Carrying a lower bound's operators from one geometry to the next: 5 electrons in 5 orbitals of the ketenyl radical with its C1–C2–O angle at 125°

The ketenyl radical (C₂HO, SMILES [CH]=C=O, with its heavy atoms numbered from the left), with its C1–C2–O angle set to 125°. It lies in the xy plane. Bond lengths in Å: C1–C2 1.25. We keep 5 electrons in 5 localized ROHF/cc-pVDZ orbitals of the doublet, and freeze the other 16. Filled in the mean field: 1 = σ(C1–C2), 2 = π(C1–C2). Half filled: 3 = pz(C1) − pz(O). Empty: 4 = π*(C1–C2), 5 = σ*(C1–C2).

Let a_p and b_p remove an up and a down electron from orbital p, and E_pq = a_p†a_q + b_p†b_q. Then H = Σ h_pq E_pq + ½ Σ (pq|rs) (E_pq E_rs − δ_qr E_ps) is defined by these rounded integrals, with h_pq = h_qp and (pq|rs) = (qp|rs) = (rs|pq). Any others are set to zero. That can drop small repulsion integrals. With that and the rounding, this H is only a model of the active space. Energies are in millihartree.
h11 = −3260, h22 = −2334, h33 = −2139, h44 = −1990, h55 = −1710, h12 = −62, h14 = 88, h15 = −27, h24 = −37, h25 = −58, h45 = 134
(11|11) = 769, (11|22) = 538, (11|33) = 491, (11|44) = 517, (11|55) = 707, (22|22) = 481, (22|33) = 407, (22|44) = 475, (22|55) = 526, (33|33) = 462, (33|44) = 408, (33|55) = 483, (44|44) = 498, (44|55) = 532, (55|55) = 707
(12|12) = 79, (13|13) = 59, (14|14) = 31, (15|15) = 135, (23|23) = 16, (24|24) = 140, (25|25) = 31, (34|34) = 12, (35|35) = 27, (45|45) = 49
(11|12) = 26, (11|14) = −36, (11|15) = −5, (11|24) = −3, (11|25) = 26, (11|45) = −18, (22|12) = 11, (22|14) = 3, (22|24) = −7, (22|25) = 21, (22|45) = −10, (33|12) = 26, (33|14) = −19, (33|15) = 51, (33|24) = 52, (33|25) = 12, (33|45) = −15, (44|12) = −4, (44|15) = −9, (44|24) = −24, (44|25) = 7, (44|45) = −11, (55|12) = 19, (55|14) = −32, (55|15) = −11, (55|24) = −11, (55|25) = 14, (55|45) = −14
(12|14) = −3, (12|15) = 24, (12|24) = 41, (12|25) = 7, (12|45) = 41, (13|23) = 5, (13|34) = −4, (13|35) = 24, (14|15) = −12, (14|24) = −17, (14|25) = 22, (14|45) = 5, (15|24) = 96, (15|25) = 6, (15|45) = −27, (23|34) = 8, (23|35) = 5, (24|25) = 3, (24|45) = −19, (25|45) = −2, (34|35) = −4

E₀ is the lowest energy of this finite-basis H for 5 electrons with total spin 1/2. ⟨H⟩ is linear in the moments γ_pq = ⟨E_pq⟩ and Γ(pq|rs) = ⟨E_pq E_rs⟩ − δ_qr γ_ps, the spin-free one- and two-electron reduced density matrices (RDMs). As H is real, we can take the state to be real, with γ_pq = γ_qp and Γ(pq|rs) = Γ(rs|pq) = Γ(qp|sr). Minimizing ⟨H⟩ over all values of the moments that meet a chosen set of necessary conditions is a semidefinite program, and gives a lower bound (the variational 2-RDM method, or bootstrap).

Our operators are the excitations E_pq, the triplet excitations M_pq = √6 b_p†a_q, the singlet pairs S_pq = b_q a_p + b_p a_q, the triplet pairs T_pq = √6 a_q a_p, the hole pairs S† and T†, and c_p = √2 a_p and c†. The square roots only clear fractions. Averaging a state over all directions of its spin leaves γ and Γ unchanged, so we always do so, for trial states too. Then γ and Γ determine the averages of our operators' products. Normal ordering gives
⟨E_pq†E_rs⟩ = δ_pr γ_qs + Γ(qp|rs)
⟨M_pq†M_rs⟩ = 3δ_pr γ_qs − Γ(qp|rs) − 2Γ(qs|rp)
⟨S_pq†S_rs⟩ = Γ(pr|qs) + Γ(ps|qr)

The N-representability conditions that we impose are:
- Sum rules, two for the number of electrons and one for the total spin: Σ γ_pp = 5, Σ_r Γ(pq|rr) = 4γ_pq and Σ Γ(pq|qp) = −4.
- Box bounds: 0 ≤ γ_pp ≤ 2, 0 ≤ Γ(pp|qq) ≤ 4, and any other γ is within ±1 and Γ within ±2.
- ⟨A†A⟩ ≥ 0 for each single operator A above.
- The square O†O has ⟨O†O⟩ ≥ 0 for every real combination O of the operators in a chosen basis, so that their moment matrix ⟨A†B⟩ is positive semidefinite. It has a block for each type of operator, and the constant 1 counts as type E. Complete blocks give the P (S, T), Q (S†, T†) and G (E, M) conditions.

This H is small enough to diagonalize, so we do that first. To make a trial state, we take the main kets of the exact lowest state, and optimize and round their amplitudes. This trial state, which we don't normalize, gives an upper bound. In its kets, pq creates the singlet pair a_p†b_q† + a_q†b_p†, pp creates a_p†b_p†, and a lone p creates a_p†.
ψ = 200|11 22 3⟩ − 35|11 44 3⟩ − 8|22 55 3⟩ + 6|11 34 2⟩ − 5|15 24 3⟩ − 3|12 44 3⟩ + 3|12 45 3⟩ − 3|13 22 5⟩ − 3|14 22 3⟩ + 2|11 45 3⟩ − 2|11 55 3⟩ − 2|22 44 3⟩ + 2|44 55 3⟩ − |15 22 3⟩ + |22 45 3⟩
Its energy is U ≈ −8406.799, and its correlation energy, counted from its first ket, is 45. The orbitals hold 1.99, 1.93, 1.00, 0.07 and 0.01 electrons. By the gap we mean U minus the lower bound, and by a gain or loss a rise or fall of the lower bound. We also solve with complete blocks beforehand, and use that bound and E₀ to judge our progress and decide when to stop.

We start from 50 operators, and add 4 by a quick search that, after each solve, takes the candidate with the highest estimated gain per operator. That gives this basis:
Complete blocks: M, S†, T
Block E: E15, E24, E42, E51
The bound is then −8426.59.

At each step we look for single operators or small groups that would rule out the current minimizer, and shortlist them, mainly by cheap estimates that use ψ. We try each candidate by solving again, and keep the one that raises the bound most per operator. Those that we show or work through are picked afterwards: the winner, and a sample that favours large gains and violations. Choices are made before rounding, and ties or very near ties are broken arbitrarily. Gains, losses and computed bounds follow from the rounded gaps, so a very small gain or loss shows as zero. Moments, matrix entries, weights and other diagnostics are each rounded from unrounded values, so they can disagree in the last digits, or show as zero when small. Numbers are computed in floating point unless they are called proved. Proved bounds are rounded outwards, and the windows between them come from the printed numbers, as do percentages. By the minimizer we mean the optimal moments, taken near their analytic centre if they aren't unique.

The dual solution is a certificate: it writes ⟨H⟩ as the bound plus nonnegative terms, such as weighted squares. A term's slack is its value in ψ, so the slacks add up to the gap and show where the bound, or ψ, falls short. In a tight certificate, an operator's square can therefore have a large weight only if the operator nearly annihilates ψ. A certificate's split into squares isn't unique, so squares that we quote in different places can come from different splits. If a square averages to −v at the minimizer, forcing it up to zero should raise the bound by about kv²/2, where k is its stiffness. A new operator often gains more than that, since it allows other squares too. One extra solve gives the stiffness of every square: 1/k = gᵀ(∇²Φ)⁻¹g, where g is the gradient of that average with respect to the independent moments, and Φ = −μ Σ log det is the interior-point solver's barrier, summed over the blocks and scalar inequalities, at the central path's point with μ = gap/200.

Step 1. The gap is 19.79. We try 22 candidates, and show 6.
Terms with most slack, taking at most one from each block: the square of M15 + 0.53 M25 + 0.51 M24 − 0.35 M11 + … with weight 45 has 2.4; the square of E15 + 0.52 E24 + 0.19 E42 + 0.11 E51 with weight 295 has 1.9; the square of S12† − 0.33 S11† − 0.3 S15† − 0.26 S33† + … with weight 113 has 1.6.
(a) The minimizer has Γ(15|33) = −0.10 (0.01 in ψ; coefficient 102 in ⟨H⟩, counting every term with this moment), Γ(35|53) = −0.022 (−0.004 in ψ; coefficient 27 in ⟨H⟩), Γ(11|33) = 2.00, Γ(13|31) = −0.99, Γ(13|35) = −0.04 and Γ(33|55) = 0.022. For O = S35 + 0.1 S13,
⟨O†O⟩ = [Γ(33|55) + Γ(35|53)] + 0.01[Γ(11|33) + Γ(13|31)] + 0.2[Γ(13|35) + Γ(15|33)] = 0.0000 + 0.0101 − 0.0280 = −0.0179, against 0.011 in ψ.
Adding S13 and S35 would give the enlarged matrix the lowest eigenvalue −0.020, whose eigenvector's square has stiffness 4400, which suggests a gain of 0.88. They gain 0.71.
(b) The minimizer has Γ(15|33) = −0.10 (0.01 in ψ; coefficient 102 in ⟨H⟩) and Γ(15|15) = −0.15 (−0.08 in ψ; coefficient 135 in ⟨H⟩). For A = E15, B = E33, C = E42 and D = E51,
⟨A†A⟩ = γ55 + Γ(15|51) = 0.0230
⟨A†B⟩ = Γ(15|33) = −0.103, ⟨B†B⟩ = γ33 + Γ(33|33) = 1.05
⟨A†C⟩ = Γ(15|24) = −0.147, ⟨B†C⟩ = Γ(24|33) = −0.06, ⟨C†C⟩ = γ22 + Γ(24|42) = 1.84
⟨A†D⟩ = Γ(15|15) = −0.153, ⟨B†D⟩ = Γ(15|33) = −0.10, ⟨C†D⟩ = Γ(15|42) = 0.04, ⟨D†D⟩ = γ11 + Γ(15|51) = 1.98
So O = A + 0.1B + 0.1C + 0.1D has ⟨O†O⟩ = −0.011, against 0.021 in ψ.
Adding E33 would give eigenvalue −0.017 and stiffness 3600, so we expect 0.52. It gains 1.73.
(c) The minimizer has Γ(35|35) = −0.071 (0.00 in ψ; coefficient 27 in ⟨H⟩), Γ(33|33) = 0.04 and Γ(55|55) = 0. For O = S55 + 0.8 S33,
⟨O†O⟩ = 2Γ(55|55) + 1.28Γ(33|33) + 3.2Γ(35|35) = 0.000 + 0.051 − 0.227 = −0.176, against 0.007 in ψ.
Adding S33 and S55 would give eigenvalue −0.11 and stiffness 110, so we expect 0.67. They gain 0.87.
Gains from other candidates: E11 and E33 → 4.29; E22 and E33 → 3.92; E55 → 0.22.
We keep E11 and E33. The new certificate has E11 in the square of E24 + 0.79 E15 + 0.25 E42 − 0.11 E11 + …, with weight 151, and its cross terms with E11 supply −26 of the coefficient −54 of γ15 in ⟨H⟩.

Step 2. The gap is 15.50. We try 22 candidates, and show 9.
Slack in each block or other part of the certificate, leaving out any that rounds to zero: single operators 1.2, E 1.7, M 6.9, S† 5.0, T 0.7.
(a) The minimizer has Γ(34|34) = −0.12 (0.00 in ψ; coefficient 12 in ⟨H⟩), Γ(35|35) = −0.09 (0.00 in ψ; coefficient 27 in ⟨H⟩), Γ(33|33) = 0.01, Γ(44|44) = 0.06, Γ(45|45) = −0.01 and Γ(55|55) = 0. For O = S33 + 0.7 S44 + 0.7 S55,
⟨O†O⟩ = 2Γ(33|33) + 0.98Γ(44|44) + 0.98Γ(55|55) + 2.8Γ(34|34) + 2.8Γ(35|35) + 1.96Γ(45|45) = 0.02 + 0.06 + 0.00 − 0.34 − 0.25 − 0.02 = −0.53, against 0.070 in ψ.
Adding S33, S44 and S55 would give eigenvalue −0.27 and stiffness 59, so we expect 2.2. They gain 2.10.
(b) For O = S55 + 0.9 S33,
⟨O†O⟩ = 2Γ(55|55) + 1.62Γ(33|33) + 3.6Γ(35|35) = 0.00 + 0.02 − 0.32 = −0.30, against 0.007 in ψ.
Adding S33 and S55 would give eigenvalue −0.17 and stiffness 160, so we expect 2.3. They gain 1.55.
(c) The minimizer has Γ(12|45) = −0.057 (−0.024 in ψ; coefficient 82 in ⟨H⟩), Γ(45|54) = −0.021 (0.001 in ψ; coefficient 49 in ⟨H⟩), γ11 = 1.98, γ55 = 0.021 and Γ(12|21) = −1.91. For O = E45 + 0.6 E21,
⟨O†O⟩ = [γ55 + Γ(45|54)] + 0.36[γ11 + Γ(12|21)] + 1.2Γ(12|45) = 0.000 + 0.025 − 0.068 = −0.043, against 0.0060 in ψ.
Adding E21 and E45 would give eigenvalue −0.032 and stiffness 7600, so we expect 3.9. They gain 3.16, and separately they gain 0.14 and 0.17.
Gains from other candidates: E14 → 0.16; E25 → 0.32; S13 and S35 → 0.66; S22, S33 and S44 → 0.71; S33 and S44 → 0.43; S33, S45 and S55 → 1.77.
We keep E21 and E45. Since E21 puts an electron into the nearly full π(C1–C2), it nearly annihilates ψ, and its square averages to only 0.068 there. The new certificate has E21 in the square of E45 + 0.56 E21 + 0.24 E15 + 0.11 E24 + …, with weight 117, and its cross terms with E21 supply 15 of the coefficient 82 of Γ(12|24) in ⟨H⟩.

In tables, O combines the new operators, and perhaps some already in the basis, so that its square has a negative average at the minimizer.

Steps 3 to 5, showing only what we keep:
step | gap | add | O | ⟨O†O⟩ | in ψ | gain
3 | 12.34 | S22, S33, S44, S55 | S33 + 0.9 S44 + 0.7 S55 + 0.2 S22 | −0.66 | 0.012 | 2.57
4 | 9.77 | E12, E22, E54 | E12 + 0.4 E54 + 0.001 E22 | −0.011 | 0.0029 | 1.68
5 | 8.09 | S11 | S55 + 0.6 S44 + 0.14 S22 + 0.06 S11 | −0.014 | 0.0039 | 0.52

With 12 operators added, the gap is 7.57. We stop here, and accept this gap against the 4.72 that complete blocks would leave. We try removing each operator in turn, and drop 16 that add little. We keep these, with a gap of 7.89:
Block E: E11, E12, E15, E21, E22, E24, E33, E42, E45, E51, E54
Block M: all but M13, M21, M23, M31, M32, M34, M35, M43 and M53
Block S: S11, S22, S33, S44, S55
Block S†: all but S34†
Block T: T12, T14, T15, T25

The sum-of-squares certificate for the conditions that we chose, rounded to rational numbers and verified in exact arithmetic, proves E₀ ≥ −8414.70. These are some of its main squares:
weight | operator | slack
459 | E15 + 0.28 E24 + 0.13 E42 + 0.08 E33 + … | 0.8
149 | M15 + 0.16 M24 + 0.1 M14 − 0.07 M33 + … | 1.3
50 | E24 + 0.18 E42 + 0.08 E33 + 0.08 E51 + … | 0.1
38 | M24 − 0.58 M12 + 0.56 M11 − 0.26 M45 + … | 0.5
To see why E15 and E42 go together, note that E15|15 24 3⟩ = 2 E42|11 22 3⟩ and E15|12 45 3⟩ = −E42|11 22 3⟩. In ψ, |15 24 3⟩, |12 45 3⟩ and |11 22 3⟩ have amplitudes −5, 3 and 200, so they cancel in E15 + 0.065 E42. Its square averages to 0.0032 in ψ, against 0.011 for E15 alone.
Since M15 takes an electron from the nearly empty σ*(C1–C2), it nearly annihilates ψ, and its square averages to only 0.012 there.
Note that E24|11 44 3⟩ = E42|11 22 3⟩. These kets have amplitudes −35 and 200 in ψ, so they cancel in E24 + 0.17 E42. Its square averages to 0.010 in ψ, against 0.069 for E24 alone.

With the trial state, we have proved −8414.70 ≤ E₀ ≤ −8406.79, a window of 7.91, or 18% of ψ's correlation energy. Our earlier diagonalization gave E₀ ≈ −8407.35, so the lower bound is off by 7.35 and the upper by 0.56.

The next geometry: 5 electrons in 5 orbitals of the ketenyl radical with its C1–C2–O angle at 180°. The orbitals are now 1 = σ(C1–C2), 2 = π(C1–C2), 3 = pz(C1) + pz(C2) − pz(O), 4 = π*(C1–C2–O), 5 = σ*(C1–C2). We number each geometry's orbitals to match the last as well as we can, by their names, integrals and mean-field density, and carry each operator over by those numbers. H now has these integrals:
h11 = −3297, h22 = −2366, h33 = −2210, h44 = −1881, h55 = −1741, h15 = −64, h24 = −43
(11|11) = 764, (11|22) = 544, (11|33) = 502, (11|44) = 515, (11|55) = 725, (22|22) = 492, (22|33) = 429, (22|44) = 453, (22|55) = 544, (33|33) = 460, (33|44) = 405, (33|55) = 506, (44|44) = 507, (44|55) = 536, (55|55) = 744
(12|12) = 81, (13|13) = 66, (14|14) = 29, (15|15) = 142, (23|23) = 19, (24|24) = 115, (25|25) = 34, (34|34) = 10, (35|35) = 31, (45|45) = 44
(11|15) = −9, (11|24) = −16, (22|15) = 26, (22|24) = 29, (33|15) = 45, (33|24) = 37, (44|15) = −39, (44|24) = −46, (55|15) = −3, (55|24) = −6
(12|14) = −10, (12|25) = 12, (12|45) = 53, (13|35) = 22, (14|25) = 28, (14|45) = −13, (15|24) = 97, (23|34) = 7, (25|45) = 2

As before, we first diagonalize H, solve with complete blocks, and make a trial state:
ψ = 200|11 22 3⟩ − 23|11 44 3⟩ − 8|22 55 3⟩ + 6|11 34 2⟩ − 5|15 24 3⟩ + 4|12 45 3⟩ − 3|11 55 3⟩ − 2|13 22 5⟩ − 2|22 44 3⟩ + 2|44 55 3⟩
Its energy is U ≈ −8521.659, and its correlation energy, counted from its first ket, is 33. The orbitals hold 1.99, 1.97, 1.00, 0.03 and 0.01 electrons.

With the same 50 operators, the bound is −8528.38 and the gap is 6.72. This is what removing some of them would lose, for the last H and for this one:
operator | loss before | loss now
M22 | 2.46 | 0.80
M33 | 68.4 | 31.0
M54 | 0.97 | 0.24
S14† | 16.36 | 0.00
S23† | 0.90 | 0.00
S35† | 0.50 | 0.56
S55† | 0.89 | 0.68
T14 | 0.74 | 0.02

Step 1. The gap is 6.72. We try 17 candidates, and show 10.
Slack by part: single operators 1.1, E 0.8, M 3.4, S 0.1, S† 0.9, T 0.4.
(a) The minimizer has Γ(25|54) = −0.0088 (0.000 in ψ; coefficient 4 in ⟨H⟩), Γ(25|52) = −0.0129 (−0.009 in ψ; coefficient 34 in ⟨H⟩), γ55 = 0.0129 and Γ(45|54) = 0.001. For O = E25 + 0.5 E45,
⟨O†O⟩ = [γ55 + Γ(25|52)] + 0.25[γ55 + Γ(45|54)] + Γ(25|54) = 0.0000 + 0.0035 − 0.0088 = −0.0053, against 0.0037 in ψ.
Adding E25 would give eigenvalue −0.0067 and stiffness 16000, so we expect 0.36. It gains 0.47.
(b) The minimizer has Γ(44|55) = 0.012 (0.006 in ψ) and Γ(45|45) = 0.011 (0.004 in ψ; coefficient 44 in ⟨H⟩). For A = M45, B = M54 and C = M21,
⟨A†A⟩ = 3γ55 − 2Γ(44|55) − Γ(45|54) = 0.0135
⟨A†B⟩ = −3Γ(45|45) = −0.0320, ⟨B†B⟩ = 3γ44 − 2Γ(44|55) − Γ(45|54) = 0.085
⟨A†C⟩ = −Γ(12|45) − 2Γ(15|42) = −0.0246, ⟨B†C⟩ = −Γ(12|54) − 2Γ(14|52) = 0.012, ⟨C†C⟩ = 3γ11 − 2Γ(11|22) − Γ(12|21) = 0.114
So O = A + 0.3B + 0.2C has ⟨O†O⟩ = −0.0019, against 0.011 in ψ.
Adding M21 would give eigenvalue −0.0031 and stiffness 3700, so we expect 0.02. It gains 0.07.
Gains from other candidates: the constant → 0.41; E44 → 0.28; E52 → 0.06; E55 → 0.39; S24 → 0.15; T24 → 0.22; T12†, T14† and T25† → 0.00; T12†, T14† and T45† → 0.04.
We keep E25, which moves an electron from σ*(C1–C2) to π(C1–C2). The new certificate has E25 in the square of E25 + 0.35 E45 − 0.13 E54 + 0.1 E21 + …, with weight 143.

Step 2. The gap is 6.25. We try 21 candidates, and show 6.
Terms with most slack: the square of M15 + 0.43 M24 − 0.14 M11 − 0.07 M42 + … with weight 119 has 1.0; the square of S13† + 0.1 S35† with weight 63 has 0.6.
The off-diagonal moments that lower the minimizer's energy most, relative to ψ, are Γ(13|35) = −0.10 (−0.02 in ψ; coefficient 44 in ⟨H⟩), Γ(15|15) = −0.095 (−0.080 in ψ; coefficient 142 in ⟨H⟩) and Γ(15|24) = −0.146 (−0.138 in ψ; coefficient 194 in ⟨H⟩).
add | lowest eigenvector of the enlarged matrix | eigenvalue −v | eigenvector's square in ψ | k | kv²/2 | gain
E31, E35 | E35 + 0.09 E31 | −0.0083 | 0.011 | 7000 | 0.24 | 0.17
E44, E55 | 0.6 E33 − 0.5 E11 − 0.5 E55 + 0.3 E22 + … | −0.0043 | 0.00078 | 17000 | 0.16 | 0.61
E52 | E25 + 0.2 E12 + 0.2 E54 + 0.04 E52 + … | −0.0029 | 0.0012 | 75000 | 0.32 | 0.33
S13, S35 | S35 + 0.09 S13 | −0.0071 | 0.011 | 6200 | 0.16 | 0.14
T45 | 0.8 T25 + 0.5 T14 + 0.3 T45 + … | −0.00047 | 0.0034 | 46000 | 0.01 | 0.02
T12†, T45† | T12† − 0.03 T45† | −0.0037 | 0.00052 | 7200 | 0.05 | 0.02
We keep E52, which moves an electron from π(C1–C2) to σ*(C1–C2). Note that E25|11 55 3⟩ = E52|11 22 3⟩. These kets have amplitudes −3 and 200 in ψ, so they cancel in E25 + 0.015 E52. Its square averages to 0.00024 in ψ, against 0.00068 for E25 alone. The new certificate has E52 in the square of E25 + 0.32 E12 + 0.26 E45 + 0.03 E52 + …, with weight 139, and its cross terms with E52 supply 9.0 of the coefficient 34 of Γ(25|25) in ⟨H⟩.

With 2 operators added, the gap is 5.92. We stop here, and accept this gap against the 3.60 that complete blocks would leave. We try removing each operator in turn, and drop M12, S12†, S14†, S23†, S25†, S45†, T12 and T15, which add little. The gap is then 6.01.

The sum-of-squares certificate for the conditions that we chose, rounded to rational numbers and verified in exact arithmetic, proves E₀ ≥ −8527.68. These are some of its main squares:
weight | operator | slack
555 | E15 + 0.3 E24 − 0.12 E11 + 0.11 E42 + … | 0.4
159 | E12 + 0.67 E54 + 0.09 E45 + … | 0.1
118 | M15 + 0.44 M24 − 0.12 M11 − 0.08 M42 + … | 0.9
92 | E24 + 0.12 E42 + 0.07 E51 + 0.05 E22 + … | 0.1
Note that E15|15 24 3⟩ = 2 E42|11 22 3⟩ and E15|12 45 3⟩ = −E42|11 22 3⟩. In ψ, |15 24 3⟩, |12 45 3⟩ and |11 22 3⟩ have amplitudes −5, 4 and 200, so they cancel in E15 + 0.07 E42. Its square averages to 0.0033 in ψ, against 0.013 for E15 alone.

With the trial state, we have proved −8527.68 ≤ E₀ ≤ −8521.65, a window of 6.03, or 18% of ψ's correlation energy. Our earlier diagonalization gave E₀ ≈ −8522.09, so the lower bound is off by 5.59 and the upper by 0.44.

Here is a summary, with the gap that each H has if we give it the final basis, or complete blocks:
C1–C2–O in degrees | gap at first | added | dropped | kept | gap then | with the final basis | with complete blocks
125 | 19.79 | 12 | 16 | 50 | 7.89 | 120.9 | 4.72
180 | 6.72 | 2 | 8 | 44 | 6.01 | 6.01 | 3.60